Handy–Bessis bounds for the well 0.25x⁴ + 0.5x³ + 8x²

A particle on the whole line has H = ½p² + V, with V = 0.25x⁴ + 0.5x³ + 8x² and ħ = m = 1. Bound the lowest level, E₀.

Bounds, including derived ones, are rounded outwards (lower ones down, upper ones up). Widths come from the printed numbers.

The lowest state has no node, so μₜ = ∫xᵗψ dx are the moments of a positive measure. For a test function h, (H − E)h = R with
  R = −0.5h″ + (0.25x⁴ + 0.5x³ + 8x² − E)h.
At E = E₀, ∫Rψ dx = 0. Taking h = xᵗ gives
  0.25μₜ₊₄ + 0.5μₜ₊₃ + 8μₜ₊₂ − Eμₜ − 0.5t(t − 1)μₜ₋₂ = 0
With μ₀ = 1, in terms of E, μ₁, μ₂ and μ₃,
  μ₄ = 4E − 32μ₂ − 2μ₃
  μ₅ = −8E + 4Eμ₁ + 64μ₂ − 28μ₃
  μ₆ = 4 − 112E − 8Eμ₁ + 896μ₂ + 4Eμ₂ + 120μ₃
  μ₇ = −8 + 480E + 12μ₁ − 112Eμ₁ − 3840μ₂ − 8Eμ₂ + 656μ₃ + 4Eμ₃

Their Hankel matrix must be positive. For instance,
  μ₂μ₄ − μ₃² = 4Eμ₂ − 32μ₂² − 2μ₂μ₃ − μ₃² ≥ 0
  μ₄μ₆ − μ₅² = 16E − 512E² + 32E²μ₁ − 128μ₂ + 8192Eμ₂ + 16E²μ₂ − 8μ₃ + 256Eμ₃ − 16E²μ₁² − 256Eμ₁μ₂ + 240Eμ₁μ₃ − 32768μ₂² − 128Eμ₂² − 2048μ₂μ₃ − 8Eμ₂μ₃ − 1024μ₃² ≥ 0
Where that fails, some h has R > 0, which the integral above forbids at E₀. At E = 1,
  h = x⁴ − 2x² + 1.8
  h″ = 12x² − 4
  R = 0.25x⁸ + 0.5x⁷ + 7.5x⁶ − x⁵ − 16.55x⁴ + 0.9x³ + 10.4x² + 0.2
R is positive, with minimum 0.20 at x = 0. As h > 0 too, the local energy E + R/h exceeds E, and E₀ > 1 (Barta).
At E = 3,
  h = x⁶ − 4x⁴ + 6x² − 2.5
  h″ = 30x⁴ − 48x² + 12
  R = 0.25x¹⁰ + 0.5x⁹ + 7x⁸ − 2x⁷ − 33.5x⁶ + 3x⁵ + 44.375x⁴ − 1.25x³ − 14x² + 1.5
R is positive, with minimum 0.15 at x ≈ 0.454. Here h changes sign at x ≈ ±0.811. Kept only where h < 0, so that hR < 0, the test function is a trial state of energy below E, so E₀ < 3.
The table has the best bounds found as more moments are used, each with an exactly checked h. Diagonalization guides the search for E. The interval's width is relative to the first excitation energy, E₁ − E₀ ≈ 4.04.

moments up to | matrix size | E₀ | width | seconds
x⁴ | 3 | ≥ −0.1 | — | 0.01
x⁶ | 4 | ≥ −0.1 | — | 0.02
x⁸ | 5 | ≥ 1.2 | — | 0.02
x¹⁰ | 6 | [1.2, 2.7] | 0.37 | 0.03
x¹² | 7 | [1.84, 2.7] | 0.21 | 0.03
x¹⁴ | 8 | [1.84, 2.09] | 0.062 | 0.04
x¹⁶ | 9 | [1.983, 2.09] | 0.026 | 0.05
x²⁰ | 11 | [2.0066, 2.020] | 0.0033 | 0.06
x²⁴ | 13 | [2.00983, 2.0114] | 3.9×10⁻⁴ | 0.09
x²⁸ | 15 | [2.01023, 2.01041] | 4.5×10⁻⁵ | 0.1
x³² | 17 | [2.010287, 2.010305] | 4.5×10⁻⁶ | 0.2
x⁴⁰ | 21 | [2.01029394, 2.01029411] | 4.2×10⁻⁸ | 0.3

Any positive factor may multiply both the measure and the test function, which changes the recursion. With moments up to x¹⁴, and factors scaled to the diagonalized state's size:

factor | E₀ | width
exp(−x²) | [2.0081, 2.01076] | 6.6×10⁻⁴
exp(−2x²) | [2.0102919, 2.01029441] | 6.2×10⁻⁷
exp(−5x²) | ≤ 2.046 | —

With the factor exp(−2x²),
  R = −0.5h″ + 4xh′ + (0.25x⁴ + 0.5x³ + 2 − E)h
  0.25μₜ₊₄ + 0.5μₜ₊₃ + [2(2t + 1) − E]μₜ − 0.5t(t − 1)μₜ₋₂ = 0
At E = 1.95,
  h = x² − 3x + 70
  h′ = 2x − 3
  h″ = 2
  R = 0.25x⁶ − 0.25x⁵ + 16x⁴ + 35x³ + 8.05x² − 12.15x + 2.5
R is positive, with minimum 0.57 at x ≈ 0.257. Also h > 0, so E₀ > 1.95.
At E = 2.012,
  h = x⁴ + 2.5x³ + 0.7x² + 1.9x − 61.4
  h′ = 4x³ + 7.5x² + 1.4x + 1.9
  h″ = 12x² + 15x + 1.4
  R = 0.25x⁸ + 1.125x⁷ + 1.425x⁶ + 0.825x⁵ + 1.588x⁴ − 0.73x³ − 0.4084x² + 0.0772x + 0.0368
R is positive, with minimum 0.0081 at x ≈ −0.285. Here h changes sign at x ≈ −3.68 and 2.24, so E₀ < 2.012.

moments up to | E₀ with this factor | width | seconds
x⁴ | ≥ 1.57 | — | 0.01
x⁶ | [1.971, 2.12] | 0.037 | 0.02
x⁸ | [2.000, 2.0115] | 0.0028 | 0.02
x¹⁰ | [2.01006, 2.01061] | 1.4×10⁻⁴ | 0.03
x¹² | [2.010284, 2.010329] | 1.1×10⁻⁵ | 0.03
x¹⁴ | [2.0102919, 2.01029441] | 6.2×10⁻⁷ | 0.04
x¹⁶ | [2.01029391, 2.01029411] | 5.0×10⁻⁸ | 0.04

Together, these bounds put E₀ in [2.01029394, 2.01029411].

Perturbation theory about the oscillator 8x², whose lowest state is exp(−2x²), multiplies that state by 1 + h₁ + h₂ + …, with
  h₁ = (−24x − 9x² − 32x³ − 12x⁴)/768
  h₂ = (4320x + 8865x² + 6480x³ + 11955x⁴ + 8064x⁵ + 6680x⁶ + 3840x⁷ + 720x⁸)/5898240
Its partial sums, of the terms as rounded, compare with the best bounds on E₀ as follows.

order | energy term | sum | (sum − nearer bound)/(E₁ − E₀)
0 and 1 | 2.01171875 | 2.011718750 | 3.5×10⁻⁴
2 | −197/131072 ≈ −0.001502991 | 2.010215759 | −1.9×10⁻⁵
3 | ≈ 0.000086501 | 2.010302260 | 2.0×10⁻⁶
4 | ≈ −0.000009197 | 2.010293063 | −2.2×10⁻⁷
5 | ≈ 0.000001098 | 2.010294161 | 1.3×10⁻⁸
6 | ≈ −0.000000154 | 2.010294007 | inside the bounds

Let E* be the lowest level for V = 0.25x⁴ + 0.25x³ + 8x². With test functions exp(−2x²) h,
  R = −0.5h″ + 4xh′ + (0.25x⁴ + 0.25x³ + 2 − E)h
  0.25μₜ₊₄ + 0.25μₜ₊₃ + [2(2t + 1) − E]μₜ − 0.5t(t − 1)μₜ₋₂ = 0
  μ₄ = −8 + 4E − μ₃
  μ₅ = 8 − 4E − 24μ₁ + 4Eμ₁ + μ₃
  μ₆ = −4 + 4E + 24μ₁ − 4Eμ₁ − 40μ₂ + 4Eμ₂ − μ₃
At E = 1.96,
  h = 1
  h′ = 0
  h″ = 0
  R = 0.25x⁴ + 0.25x³ + 0.04
R is positive, with minimum 0.014 at x ≈ −0.750. Also h > 0, so E* > 1.96.
At E = 2.14,
  h = x² − 8
  h′ = 2x
  h″ = 2
  R = 0.25x⁶ + 0.25x⁵ − 2x⁴ − 2x³ + 7.86x² + 0.12
R is positive, with minimum 0.12 at x = 0. Here h changes sign at x ≈ ±2.83, so E* < 2.14.
Moments up to x¹⁶ put E* in [2.01124641, 2.01124654], and E* − E₀ in [0.0009523, 0.0009526].